The best order of 6 unequal ions on a ring

6 classical particles move on a circle of radius 1: 1 of kind A (charge q = 2), 3 of kind B (charge q = 3), 1 of kind C (charge q = 4) and 1 of kind D (charge q = 9). A pair at chord distance r adds qq′/r. Find the order in the ground state, and enclose its energy E₀.

Bounds, including the cost of other orders, are rounded outwards (lower ones down, upper ones up), and the closest rival's energy down and its slack up. Percentages come from the printed bounds.

Clusters first. Each pair is best off diametrically opposite, which gives AB 3 × 3, AC 1 × 4, AD 1 × 9, BB 3 × 4.5, BC 3 × 6, BD 3 × 13.5, CD 1 × 18. So E₀ ≥ 112. The sum of a triple's three such pair energies has the minimum (certified as below) ABB 12.079 (×3), ABC 14.893 (×3), ABD 28.524 (×3), ACD 34.671 (×1), BBB 15.588 (×1), BBC 19.019 (×3), BBD 35.587 (×3), BCD 42.503 (×3). Each pair lies in 4 triples, and dividing the total by 4 gives E₀ ≥ 127.01. The 15 clusters of 4, divided by 6, give 138.95. The 6 clusters of 5, divided by 4, give 148.98.

In a fixed cyclic order a pair's angle θ stays between 0 and 2π, and with r = 2 sin(θ/2) its energy has a second derivative of at least (1/8)qq′. Under shifts δ with Σqδ = 0, the pairs' Taylor terms ½ × (1/8)qq′(δ − δ′)² add up to (3/2)Σqδ², as Σq = 24. So trial angles with net torques G (per radian) bound their whole order by E ≥ E_trial − Σ (1/6)G²/q. Take ABCBBD at 0, 46, 102.3, 158.7, 210.8, 289.4 degrees. For each later particle, a row gives the distance, the pair energy and the torque on that particle, each calculated from the angles.
A₁ | 0.781, 7.67791, 9.044 | 1.558, 5.13617, 2.0685 | 1.966, 3.05258, 0.287 | 1.928, 3.11173, −0.4286 | 1.156, 15.57477, −10.9985
B₂ | 0.944, 12.71775, 11.8841 | 1.665, 5.40581, 1.7992 | 1.982, 4.53988, 0.3029 | 1.702, 15.86721, −4.8999
C₃ | 0.945, 12.69705, 11.8399 | 1.623, 7.39304, 2.6611 | 1.996, 18.03461, −0.5594
B₄ | 0.878, 10.24694, 10.4814 | 1.818, 14.85357, 3.4081
B₅ | 1.267, 21.31419, 13.0204
particle | G | slack
A₁ | 0.0276 | 6.3×10⁻⁵
B₂ | −0.0423 | 9.9×10⁻⁵
C₃ | 0.011 | 5.0×10⁻⁶
B₄ | 0.0366 | 7.4×10⁻⁵
B₅ | −0.0036 | 7.2×10⁻⁷
D₆ | −0.0293 | 1.6×10⁻⁵
The rows' pair energies sum to 34.55316 + 38.53065 + 38.1247 + 25.10051 + 21.31419. The minimum for ABCBBD is therefore in [157.62295, 157.62321].

trial for ABCBBD | lower | upper | gap/E₀
equal spacing | 139 | 161 | 14%
equilibrium rounded to 5° | 156.96 | 157.72 | 0.48%
equilibrium rounded to 1° | 157.601 | 157.628 | 0.017%
equilibrium rounded to 0.1° | 157.62295 | 157.62321 | 0.00016%
Measured from the final upper bound, the cluster bounds leave 29%, 19%, 12% and 5.5%.

The closest rival, ACBBBD, taken at 0, 51.4, 107.7, 158.5, 210.3, 288.8, has the torques −0.011, −0.007, −0.051, 0.038, 0.008, 0.023, so it can't go below its energy less its slack, 157.6369 − 0.0003 = 157.6366. Certifying all 10 orders (up to rotation and reflection) at their equilibria, in interval arithmetic, took 0.02 s.
rank | order | spacings, each to the nearest degree | E, at least
1 | ABCBBD | 46, 56, 56, 52, 79, 71 | 157.62317
2 | ACBBBD | 51, 56, 51, 52, 78, 71 | 157.6369
3 | ABBCBD | 46, 51, 56, 58, 79, 71 | 157.6528
4 | ABDBBC | 45, 78, 79, 52, 56, 50 | 157.740
5 | ABBDBC | 44, 52, 78, 79, 57, 49 | 157.792
6 | ABCBDB | 44, 56, 58, 79, 78, 45 | 157.799
7 | ABBBCD | 46, 51, 51, 57, 85, 71 | 157.804
8 | ABBBDC | 44, 50, 52, 79, 85, 50 | 157.929
9 | ABBCDB | 44, 50, 57, 85, 78, 45 | 157.957
10 | ABBDCB | 44, 51, 78, 85, 57, 44 | 157.979
The first equilibrium's energy is at most 157.62318. So 157.62317 ≤ E₀ ≤ 157.62318, and the ground state is ABCBBD. Any inequivalent order costs at least 0.013 more, about 0.0082% of E₀.